³⁰Na in the d5/2–s1/2–d3/2 shell model with a surface delta force

³⁰Na is modelled as three protons and eleven neutrons outside an inert ¹⁶O core, in the finite basis of the orbits 0d5/2, 1s1/2 and 0d3/2 at ε = 0, 0.9 and 5.1 MeV. They interact only through the surface delta force −4πA δ(Ω₁₂), with all radial integrals set to 1 and A = 0.8 MeV for pairs of isospin 0 and 0.7 MeV for isospin 1. Bound the ground-state energy E, the lowest of 394 levels.

Bounds are rounded outwards (lower ones down, upper ones up). Gaps come from the printed numbers, and each set of other percentages is rounded to sum to 100%, counting any unlisted rest.

Diagonal elements of the interaction V, in MeV:
d5/2–d5/2, J = 0…5: −2.10, −1.30, −0.48, −0.73, −0.20, −1.14
d5/2–s1/2, J = 2, 3: −0.64, −1.60 (T = 0) and −0.84, 0 (T = 1)
d5/2–d3/2, J = 1…4: −2.88, −1.14, −0.59, −1.14 (T = 0) and 0, −0.24, 0, −0.80 (T = 1)
s1/2–s1/2, J = 0, 1: −0.70, −0.80
s1/2–d3/2, J = 1, 2: −1.60, −0.96 (T = 0) and 0, −0.56 (T = 1)
d3/2–d3/2, J = 0…3: −1.40, −0.96, −0.28, −0.96
Between J = 0 pairs in d5/2, s1/2, d3/2, V ≈ [−2.10, −1.21, −1.71; −1.21, −0.70, −0.99; −1.71, −0.99, −1.40].

Average over all determinants of protons (d5/2)³, neutrons (d5/2)⁶ (s1/2)² (d3/2)³. Pair counts times means of the unrounded V, isospin 0 then 1, are 10.5·(−1.0286) + 25.5·(−0.4200) for d5/2–d5/2, 3·(−1.2000) + 15·(−0.3500) for d5/2–s1/2, 4.5·(−1.2000) + 22.5·(−0.3500) for d5/2–d3/2, 1·(−0.7000) for s1/2–s1/2, 6·(−0.3500) for s1/2–d3/2 and 3·(−0.4667) for d3/2–d3/2. With Σε = 17.1, this centroid gives E ≤ −30.73.

H is the sum over 91 pairs of V + (ε₁ + ε₂)/13, whose lowest eigenvalues, with their (J, T), are at least −4.525 (1, 0), −3.944 (0, 1), −2.644 (3, 0), −2.411 (2, 0), −2.259 (1, 0) and −2.165 (2, 1). So E ≥ 91·(−4.525) ≥ −411.78. By Yang's bound one pair state holds at most 14·12/(2·24) = 7/2 pairs, so filling the multiplets gives E ≥ (21/2)·(−4.525) + (21/2)·(−3.944) + (49/2)·(−2.644) + (35/2)·(−2.411) + (21/2)·(−2.259) + (35/2)·(−2.165) ≥ −257.51.

Minimizing ⟨H⟩ over two-body density matrices that obey necessary conditions gives a lower bound. Coupled to good angular momentum, the matrix has 63 entries, with ⟨T²⟩ ≥ 20. D, Q and G require ⟨O†O⟩ ≥ 0 for O = aa, a†a† and a†a, and T1 and T2 require ⟨O†O + OO†⟩ ≥ 0 for a†a†a† and a†a†a, in blocks labelled by the rank and isospin of O. Where a row's optimum clearly violates a block not yet imposed, one is named. The last row gives up isospin averaging, to fix exactly Z = 3 valence protons.
conditions | blocks, largest size | E ≥ | gap | violated eigenvalue | time
D | 10, 5 | −369.36 | 12259% | G(1, 0): −7.3 | 30 ms
DQ | 20, 5 | −195.42 | 5911% | G(1, 0): −3.7 | 50 ms
DG | 22, 8 | −51.92 | 673% | Q(1, 0): −0.23 | 70 ms
DQG | 32, 8 | −44.19 | 391% | T2(3/2, 1/2): −0.22 | 80 ms
+T1 | 45, 22 | −42.00 | 311% | T2(1/2, 1/2): −0.12 | 0.2 s
+T2 | 60, 66 | −39.00 | 202% | – | 0.8 s
+sharp Z | 64, 130 | −34.84 | 50% | – | 22 s
From above, Hartree–Fock (0.2 s) gives −32.31 and diagonalization (394 states, 90 ms) gives −33.47. So −34.84 ≤ E ≤ −33.47 MeV, with the lower bound from the +sharp Z row, whose own certificate isn't printed. Gaps to that upper bound are shares of 2.74 MeV, the trial state's gain below the centroid.

In the trial state, the DQG certificate's squares make up its gap of 10.72 MeV (Q 62%, G 38%). Of its 12 G blocks, these matter most. Listed, from unrounded values, are the lowest eigenvalue at the DQ optimum, the MeV lost if the block is dropped, its squares' value in the trial state, and the main transitions in its leading square (where that is well determined).
block | eigenvalue | loss | value | transitions
(1, 0) | −3.72 | 13 | 1.55 | 67% d3/2→d5/2, 12% d3/2→d3/2, 8% s1/2→s1/2
(3, 0) | −3.61 | 6.2 | 1.25 | 67% d3/2→d5/2, 22% d3/2→d3/2, 4% d5/2→d5/2
(2, 0) | −3.37 | 6.2 | 1.11 | 62% d3/2→d5/2, 11% d3/2→d3/2, 8% s1/2→d5/2
(0, 0) | 3.60 | 0.19 | 0.14 | –

The orbits' occupations (uncertified), and the number of pairs in the fullest J = 0 isotriplet, with I the total spin:
optimum | d5/2 | s1/2 | d3/2 | pairs | ⟨I²⟩
DQ | 7.59 | 2.41 | 4.00 | 40.45 | −428.1
DQG | 7.84 | 2.19 | 3.97 | 1.90 | 0.8
+T1 | 7.63 | 2.43 | 3.93 | 2.03 | 0.03
+T2 | 8.24 | 2.43 | 3.33 | 2.18 | 0.6
Hartree–Fock | 8.57 | 2.40 | 3.03 | 1.65 | 8.4
diagonalization | 8.61 | 2.30 | 3.08 | 1.82 | 2.0

The lowest level of each of these spins, with the same H, has these two lower bounds and upper bound:
I | DQG | +T2, proton number fixed exactly | E ≤
0 | −44.14 | −34.57 | −33.20
1 | −44.16 | −34.84 | −33.47
2 | −43.97 | −34.59 | −33.26
3 | −43.54 | −34.02 | −33.15
4 | −42.83 | −33.18 | −32.71
5 | −41.82 | −32.02 | −31.21
6 | −40.47 | −30.41 | −30.37
These figures can't order I = 0, 2 or 3 against I = 1. Above the I = 1 level, I = 4 lies at 0.29 to 2.13, I = 5 lies at 1.45 to 3.63 and I = 6 lies at 3.06 to 4.47 MeV.